Handy–Bessis bounds for the potential −1/r + 6r² − 2r⁴ + r⁶ (three dimensions, ℓ = 0)

A particle in three dimensions has H = ½p² + V(r), with V = −1/r + 6r² − 2r⁴ + r⁶ and ħ = m = 1. Its angular momentum is ℓ = 0. Bound the lowest level of this sector, E₀.

Bounds, including derived ones, are rounded outwards (lower ones down, upper ones up). Widths come from the printed numbers.

The reduced radial function u obeys −0.5u″ + Uu = Eu, with U = V, and vanishes at the origin like r. The lowest state has no node, so μₜ = ∫rᵗ Gu dr, with G = r, are the moments of a positive measure. For a test function Gh, (H − E)Gh = GR with
  R = −0.5h″ − r⁻¹h′ + (r⁶ − 2r⁴ + 6r² − r⁻¹ − E)h.
At E = E₀, ∫GRu dr = 0. Taking h = rᵗ gives
  μₜ₊₆ − 2μₜ₊₄ + 6μₜ₊₂ − Eμₜ − μₜ₋₁ − 0.5t(t + 1)μₜ₋₂ = 0
With μ₀ = 1, in terms of E, μ₁, μ₋₁, μ₂, μ₃, μ₄ and μ₅,
  μ₆ = E + μ₋₁ − 6μ₂ + 2μ₄
  μ₇ = 1 + Eμ₁ + μ₋₁ − 6μ₃ + 2μ₅
  μ₈ = 3 + 2E + μ₁ + 2μ₋₁ − 12μ₂ + Eμ₂ − 2μ₄
  μ₉ = 2 + 6μ₁ + 2Eμ₁ + 2μ₋₁ + μ₂ − 12μ₃ + Eμ₃ − 2μ₅

Their Hankel matrix must be positive, also when weighted by r⁻¹. For instance,
  μ₄μ₆ − μ₅² = Eμ₄ − 6μ₂μ₄ + 2μ₄² + μ₄μ₋₁ − μ₅² ≥ 0
  μ₅μ₇ − μ₆² = −E² + 12Eμ₂ − 4Eμ₄ + μ₅ − 2Eμ₋₁ + Eμ₁μ₅ − 36μ₂² + 24μ₂μ₄ + 12μ₂μ₋₁ − 6μ₃μ₅ − 4μ₄² − 4μ₄μ₋₁ + 2μ₅² + μ₅μ₋₁ − μ₋₁² ≥ 0
Where that fails, some h has R > 0, which the integral above forbids at E₀. At E = 1.7,
  h = r² − 2.7r + 2
  h′ = 2r − 2.7
  h″ = 2
  R = r⁸ − 2.7r⁷ + 5.4r⁵ + 2r⁴ − 16.2r³ + 10.3r² + 3.59r − 3.7 + 0.7r⁻¹
R is positive for r > 0, with minimum 0.18 at r ≈ 0.356. As h > 0 too, the local energy E + R/h exceeds E, and E₀ > 1.7 (Barta).
At E = 3.3,
  h = r⁴ − 3.3r³ + 2.2r² + 2.7r − 2.8
  h′ = 4r³ − 9.9r² + 4.4r + 2.7
  h″ = 12r² − 19.8r + 4.4
  R = r¹⁰ − 3.3r⁹ + 0.2r⁸ + 9.3r⁷ − 1.2r⁶ − 25.2r⁵ + 15.5r⁴ + 26.09r³ − 30.76r² + 8.69r − 0.06 + 0.1r⁻¹
R is positive for r > 0, with minimum 0.060 at r ≈ 0.695. Here h changes sign at r ≈ 1.23. Kept only where h < 0, so that hR < 0, the test function is a trial state of energy below E, so E₀ < 3.3.
The table has the best bounds found as more moments are used, each with an exactly checked h. Diagonalization guides the search for E. The interval's width is relative to the first excitation energy in this sector, E₁ − E₀ ≈ 7.14.

moments up to | matrix size | E₀ | width | seconds
r⁶ | 4 | none | — | 0.02
r⁸ | 5 | ≥ 1.9 | — | 0.04
r¹⁰ | 6 | [2.1, 3.14] | 0.15 | 0.05
r¹² | 7 | [2.59, 2.74] | 0.021 | 0.06
r¹⁴ | 8 | [2.6708, 2.700] | 0.0041 | 0.07
r¹⁶ | 9 | [2.6711, 2.6763] | 7.3×10⁻⁴ | 0.09
r²⁰ | 11 | [2.674843, 2.674885] | 5.9×10⁻⁶ | 0.1
r²⁴ | 13 | [2.6748483, 2.6748503] | 2.8×10⁻⁷ | 0.2

With moments up to r¹²: without the matrix weighted by r⁻¹, only E₀ ≥ 2.52 is found. Any positive factor may multiply both the measure and the test function, which changes the recursion. With moments up to r¹², and factors scaled to the diagonalized state's size:

factor | E₀ | width
exp(−r) | [2.657, 2.76] | 0.014
exp(−3r) | [2.663, 2.684] | 0.0029
exp(−7r) | [2.60, 2.81] | 0.029
exp(−r²) | [2.668, 2.692] | 0.0034
exp(−2r²) | [2.667, 2.6782] | 0.0016
exp(−5r²) | [−35.6, 3.3] | 5.4

With the factor exp(−2r²),
  R = −0.5h″ + (4r − r⁻¹)h′ + (r⁶ − 2r⁴ − 2r² + 6 − r⁻¹ − E)h
  μₜ₊₆ − 2μₜ₊₄ − 2μₜ₊₂ + [2(2t + 3) − E]μₜ − μₜ₋₁ − 0.5t(t + 1)μₜ₋₂ = 0
At E = 2.6,
  h = r⁴ − 3r³ + 5.6r² − 4.57r + 4.54
  h′ = 4r³ − 9r² + 11.2r − 4.57
  h″ = 12r² − 18r + 11.2
  R = r¹⁰ − 3r⁹ + 3.6r⁸ + 1.43r⁷ − 8.66r⁶ + 15.14r⁵ − 0.88r⁴ − 38.06r³ + 47.76r² − 21.418r + 3.206 + 0.03r⁻¹
R is positive for r > 0, with minimum 0.015 at r ≈ 0.427. Also h > 0, so E₀ > 2.6.
At E = 2.8,
  h = r⁴ + 10r³ − 33r² + 32r − 35.8
  h′ = 4r³ + 30r² − 66r + 32
  h″ = 12r² + 60r − 66
  R = r¹⁰ + 10r⁹ − 35r⁸ + 12r⁷ + 28.2r⁶ − 84r⁵ + 156.8r⁴ + 87r³ − 318r² + 203.4r − 47.56 + 3.8r⁻¹
R is positive for r > 0, with minimum 0.049 at r ≈ 0.624. Here h changes sign at r ≈ 2.13, so E₀ < 2.8.

moments up to | E₀ with this factor | width | seconds
r⁶ | none | — | 0.02
r⁸ | [2.19, 3.6] | 0.20 | 0.04
r¹⁰ | [2.61, 2.77] | 0.022 | 0.05
r¹² | [2.667, 2.6782] | 0.0016 | 0.06
r¹⁴ | [2.6738, 2.6763] | 3.5×10⁻⁴ | 0.07
r¹⁶ | [2.67479, 2.67521] | 5.9×10⁻⁵ | 0.09
r²⁰ | [2.674841, 2.6748532] | 1.7×10⁻⁶ | 0.1
r²⁴ | [2.67484892, 2.67484935] | 6.0×10⁻⁸ | 0.2

E₀ is concave in the coefficient of r⁴ in V, with slope ⟨r⁴⟩. The same method gives E₀ ≥ 2.5481938 at −2.5 and E₀ ≥ 2.7886209 at −1.5. The chords to E₀ ≤ 2.67484935 at −2 put ⟨r⁴⟩ in [0.227, 0.254], and diagonalization gives 0.239.

Perturbation theory about the Coulomb potential −3/r, whose lowest state is r exp(−3r), multiplies that state by 1 + h₁ + h₂ + …, with
  h₁ = (17010r − 5320r² − 5320r³ + 315r⁴ + 252r⁵ − 630r⁶ − 405r⁷)/8505
Its partial sums, of the terms as rounded, compare with the best bounds on E₀ as follows.

order | energy term | sum | (sum − nearer bound)/(E₁ − E₀)
0 and 1 | 547/162 ≈ 3.377 | 3.377 | 0.098
2 | ≈ −4.204 | −0.827 | −0.49
3 | ≈ 651.555 | 650.728 | 91

Let E* be the lowest level for ℓ = 1. With test functions r² exp(−2r²) h,
  R = −0.5h″ + (4r − 2r⁻¹)h′ + (r⁶ − 2r⁴ − 2r² + 10 − r⁻¹ − E)h
  μₜ₊₆ − 2μₜ₊₄ − 2μₜ₊₂ + [2(2t + 5) − E]μₜ − μₜ₋₁ − 0.5t(t + 3)μₜ₋₂ = 0
  μ₆ = −10 + E + μ₋₁ + 2μ₂ + 2μ₄
  μ₇ = 1 − 14μ₁ + Eμ₁ + 2μ₋₁ + 2μ₃ + 2μ₅
  μ₈ = −15 + 2E + μ₁ + 2μ₋₁ − 14μ₂ + Eμ₂ + 6μ₄
At E = 6.57,
  h = r² − 0.9r + 1.76
  h′ = 2r − 0.9
  h″ = 2
  R = r⁸ − 0.9r⁷ − 0.24r⁶ + 1.8r⁵ − 5.52r⁴ + 1.8r³ + 7.91r² − 7.687r + 1.9368 + 0.04r⁻¹
R is positive for r > 0, with minimum 0.030 at r ≈ 0.631. Also h > 0, so E* > 6.57.
At E = 6.83,
  h = r⁴ − 2.5r³ + 1.5r² − 0.3r − 1.8
  h′ = 4r³ − 7.5r² + 3r − 0.3
  h″ = 12r² − 15r + 3
  R = r¹⁰ − 2.5r⁹ − 0.5r⁸ + 4.7r⁷ − 6.8r⁶ + 5.6r⁵ + 19.77r⁴ − 38.325r³ + 8.855r² + 18.849r − 12.906 + 2.4r⁻¹
R is positive for r > 0, with minimum 0.028 at r ≈ 0.862. Here h changes sign at r ≈ 2.05, so E* < 6.83.
Moments up to r²⁴ put E* in [6.7188745, 6.71887587], and E* − E₀ in [4.04402515, 4.04402695].